Lowest level of a polyomino of 17 squares with free and repulsive walls

· · A B C ·
· D E F G ·
H I J K L M
N O P Q · ·

In the union of these 17 unit squares, a particle has the energy ∫|∇ψ|² + ∮αψ², so that ∂ψ/∂n + αψ = 0 on the boundary. Here α = 1 along the top of H and the top of M; and α = 0 (free, or Neumann) on every other wall. Bound the lowest eigenvalue λ, in the continuum. Also bound s = ∫ψ² over the walls with α = 1, for the normalized ground state.

Bounds are rounded outwards (lower ones down, upper ones up). Gaps and the bounds on s come from the printed numbers.

A constant ψ gives λ ≤ (1×2)/17 = 2/17. Along a straight run of squares, the energy per unit probability is at least the lowest level of an interval with the same length and end coefficients.

direction | runs | length | α at the ends | level ≥
along x | ABC | 3 | 0, 0 | 0
along x | DEFG, NOPQ | 4 | 0, 0 | 0
along x | HIJKLM | 6 | 0, 0 | 0
along y | AEJP, BFKQ | 4 | 0, 0 | 0
along y | CGL, DIO | 3 | 0, 0 | 0
along y | HN | 2 | 0, 1 | 0.2899
along y | M | 1 | 0, 1 | 0.7401

No square's two runs are cheaper than A's, so slicing gives only λ ≥ 0.

From above, try a piecewise bilinear ψ with these corner values:

 ·  · 20 20 20 20  ·
 · 18 19 20 19 19  ·
 8 14 18 19 18 13  7
15 16 18 19 18 14 12
17 17 18 19 19  ·  ·

Summed over A to Q, ∫|∇ψ|² = (4 + 4 + 6 + 84 + 12 + 12 + 136 + 220 + 64 + 6 + 6 + 124 + 166 + 16 + 16 + 6 + 4)/6 = 443/3 and ∫ψ² = (14044 + 14044 + 13692 + 10752 + 13002 + 13002 + 10774 + 6424 + 9832 + 12324 + 12324 + 8992 + 4840 + 9514 + 10720 + 12324 + 12658)/36 = 94631/18. The integral of ψ² is 227 where α = 1. So λ ≤ 6744/94631 ≤ 0.07127.

Hersch's method gives each shared edge its own number p, and adds p∫ψ² over that edge to the energy on one side and −p∫ψ² on the other, which changes nothing in total. Each square then separates into intervals with these Robin coefficients at their ends (α at walls), and λ is at least the lowest square's level. The table gives each interval's two coefficients and its ground state, with rounded constants and coordinates measured within the square, and adds up the exact levels, each rounded down.

square | x ends: ground state | y ends: ground state | level ≥
A | (0, 0.003): cos(0.0547x) | (0.054, 0): cos(0.230(1−y)) | 0.0029 + 0.0530 = 0.0559
B | (−0.003, 0.011): cos(0.0891x + 0.034) | (0.049, 0): cos(0.220(1−y)) | 0.0079 + 0.0482 = 0.0561
C | (−0.011, 0): cosh(0.105(1−x)) | (0.069, 0): cos(0.260(1−y)) | −0.0111 + 0.0674 = 0.0563
D | (0, −0.08): cosh(0.287x) | (0.145, 0): cos(0.372(1−y)) | −0.0822 + 0.1382 = 0.0560
E | (0.08, 0.008): cos(0.293x − 0.27) | (0.026, −0.054): cosh(0.172y + 0.15) | 0.0860 − 0.0297 = 0.0563
F | (−0.008, 0.069): cos(0.243x + 0.033) | (0.048, −0.049): cosh(0.0579y + 1.2) | 0.0592 − 0.0034 = 0.0558
G | (−0.069, 0): cosh(0.266(1−x)) | (0.217, −0.069): cos(0.356y − 0.55) | −0.0707 + 0.1267 = 0.0560
H | (0, −0.405): cosh(0.683x) | (−0.163, 1): cos(0.723y + 0.22) | −0.4661 + 0.5227 = 0.0566
I | (0.405, −0.076): cos(0.518x − 0.66) | (−0.062, −0.145): cosh(0.461y − 0.14) | 0.2682 − 0.2125 = 0.0557
J | (0.076, −0.005): cos(0.263x − 0.28) | (0.014, −0.026): cosh(0.111y + 0.13) | 0.0689 − 0.0125 = 0.0564
K | (0.005, 0.147): cos(0.381x − 0.013) | (−0.04, −0.048): cosh(0.298y − 0.14) | 0.1453 − 0.0887 = 0.0566
L | (−0.147, 0.561): cos(0.539x + 0.27) | (0, −0.217): cosh(0.483y) | 0.2906 − 0.2337 = 0.0569
M | (−0.561, 0): cosh(0.827(1−x)) | (0, 1): cos(0.860y) | −0.6834 + 0.7401 = 0.0567
N | (0, −0.095): cosh(0.313x) | (0, 0.163): cos(0.393y) | −0.0981 + 0.1545 = 0.0564
O | (0.095, −0.091): sinh(0.0681x + 0.90) | (0, 0.062): cos(0.246y) | −0.0047 + 0.0607 = 0.0560
P | (0.091, −0.017): cos(0.266x − 0.33) | (0, −0.014): cosh(0.119y) | 0.0707 − 0.0141 = 0.0566
Q | (0.017, 0): cos(0.130(1−x)) | (0, 0.04): cos(0.199y) | 0.0169 + 0.0394 = 0.0563

Hence λ ≥ 0.0557, set by I. Subdividing tightens this. Each row below uses the optimal p on its grid for the lower bound, and Rayleigh–Ritz with piecewise biquadratic functions for the upper one. Graded parts grow as 1:3:5:… from both ends.

parts per side | numbers p | functions | lower | upper | gap/upper | time
1 | 24 | 89 | 0.0563 | 0.0636 | 11% | 10 ms
2 equal | 116 | 313 | 0.0593 | 0.0626 | 5.3% | 20 ms
4 graded | 504 | 1169 | 0.06115 | 0.06208 | 1.5% | 70 ms
8 graded | 2096 | 4513 | 0.06173 | 0.06199 | 0.42% | 0.4 s
16 graded | 8544 | 17729 | 0.061903 | 0.061966 | 0.10% | 1.2 s

If α = 1 is changed to β, the old ground state shows that the new level is at most 0.061966 + (β − 1)s.

β | lower | upper | hence
0.5 | 0.040528 | 0.040571 | s ≤ 0.0429
0.9 | 0.058433 | 0.058530 | s ≤ 0.0354
1.1 | 0.06498 | 0.06511 | s ≥ 0.0301
1.5 | 0.07513 | 0.07532 | s ≥ 0.0263

The best biquadratic trial state has s = 0.0328, with 56.6% along the top of H and 43.4% along the top of M.